A moment hierarchy for spins 1/2 on a ring of 18 with third-neighbour bonds

All 18 sites have spin s = 1/2. H = Σ J Sᵢ·Sⱼ over 36 bonds:
J = 1 on the path 1–2–…–18, 1–4, 1–16, 1–18, 2–5, 2–17, 3–6, 3–18, 4–7, 5–8, 6–9, 7–10, 8–11, 9–12, 10–13, 11–14, 12–15, 13–16, 14–17, 15–18
It has 262,144 states and 36 site symmetries. Enclose its ground-state energy E₀.

Bounds are rounded outwards (lower ones down, upper ones up). Gaps and percentages come from the printed bounds.

Luttinger–Tisza. The matrix J has det(x − J) = (x + 4)(x + 1)²(x − 1)²(x − 4)(x³ − 3x² + 1)²(x³ + 3x² − 1)². Its lowest eigenvalue is −4, so J + μ ⪰ 0 for μ = 4. Then H + ½Σ μSᵢ² is a sum of squares, and E₀ ≥ −½Σ μ s(s+1) = −½(18×4×0.75) ≥ −27.000. With s² instead, unentangled states have ⟨H⟩ ≥ −9.000.

Or split H into solvable pieces and their symmetry images, and add up the minima. S(A) sums the spins on the sites A:
  0.5 S₁·S(2,4,16,18) ≥ −0.5×(1/2)×(2 + 1) = −0.75 [18 images]
Pairs in several pieces get their full J: 2×0.5 = 1 on 1–2, 1–4 (and pairs equivalent by symmetry). So E₀ ≥ −18×0.75 = −13.5. Luttinger–Tisza's optimum would make 0.5 S₁·S(2,4,16,18) ≈ −1.50, below its minimum.

Singlets on 1–16, 2–17, 3–18, 4–7, 5–8, 6–9, 10–13, 11–14, 12–15 give E₀ ≤ −9×0.75 = −6.75.

Matrix-product states of spin 0 keeping 10, 30, 100 and 126 multiplets (2 s) certify E₀ ≤ −12.551, −12.628, −12.630 and −12.630. From below, minimize ⟨H⟩ over moments that obey ⟨O†O⟩ ≥ 0 for O in a growing span of operators, and two commutator conditions that any ground state meets. Quadratics are Sᵢ·Sⱼ, Sᵢ×Sⱼ and the symmetric traceless tensors SᵢᵃSⱼᵇ. Gaps are relative to the best trial energy, −12.630:
  the identity and the 18 spins, which is Luttinger–Tisza with the best μ (9 moments, <0.1 s): E₀ ≥ −27.000, gap 114%
  + quadratics on the 36 bonds (75 moments, <0.1 s): E₀ ≥ −13.010, gap 3.0%
  + quadratics on 90 pairs within distance 2 (260 moments, 0.5 s): E₀ ≥ −12.897, gap 2.1%
  + quadratics on all 153 pairs (317 moments, 0.6 s): E₀ ≥ −12.796, gap 1.3%
  + ⟨[H, Sᵢ·Sⱼ×Sₖ]⟩ = 0 (317 moments, 0.6 s): E₀ ≥ −12.790, gap 1.3%
  + ⟨[O†, [H, O]]⟩ ≥ 0 (317 moments, 3 s): E₀ ≥ −12.717, gap 0.69%
  + Sᵢ(Sⱼ·Sₖ) and Sᵢ·Sⱼ×Sₖ on connected sites (1775 moments, 13 s): E₀ ≥ −12.663, gap 0.26%
So −0.7035 ≤ E₀/18 ≤ −0.7016. Entanglement gains at least −9 + 12.63 = 3.63, and the enclosure's width, 0.033, is 0.91% of that.

The quadratics gain 14.204 in reaching −12.796. That bound falls to −12.854 (under 1% of the gain lost) without Sᵢ·Sⱼ, falls to −12.836 (under 1% of the gain lost) without Sᵢ×Sⱼ and falls to −12.801 (under 1% of the gain lost) without the tensors.

Uncertified mean ⟨Sᵢ·Sⱼ⟩ in the last relaxation (trial state in brackets), for 144 of the 153 pairs:
  distance 1: −0.368 (−0.364) on 18 pairs like 1–2, −0.335 (−0.338) on 18 pairs like 1–4
  distance 2: 0.232 (0.232) on 18 pairs like 1–3, 0.206 (0.208) on 18 pairs like 1–5, 0.179 (0.183) on 18 pairs like 1–7
  distance 3: −0.192 (−0.195) on 18 pairs like 1–6, −0.173 (−0.179) on 18 pairs like 1–8
  distance 4: 0.160 (0.164) on 18 pairs like 1–9
The pieces' gap of 6.9% arises as the trial state's unrounded correlations give 0.5 S₁·S(2,4,16,18) ≈ −0.70 against −0.75.

With ⟨H⟩ at most the trial energy, quadratics and commutators certify that in any ground state ⟨Sᵢ·Sⱼ⟩, averaged over the 18 pairs like 1–4, is in [−0.356, −0.316], below the unentangled limit −0.25. Likewise S(S+1) ≤ 0.5, so the total spin is 0. As no loop is frustrated, Lieb–Mattis agrees.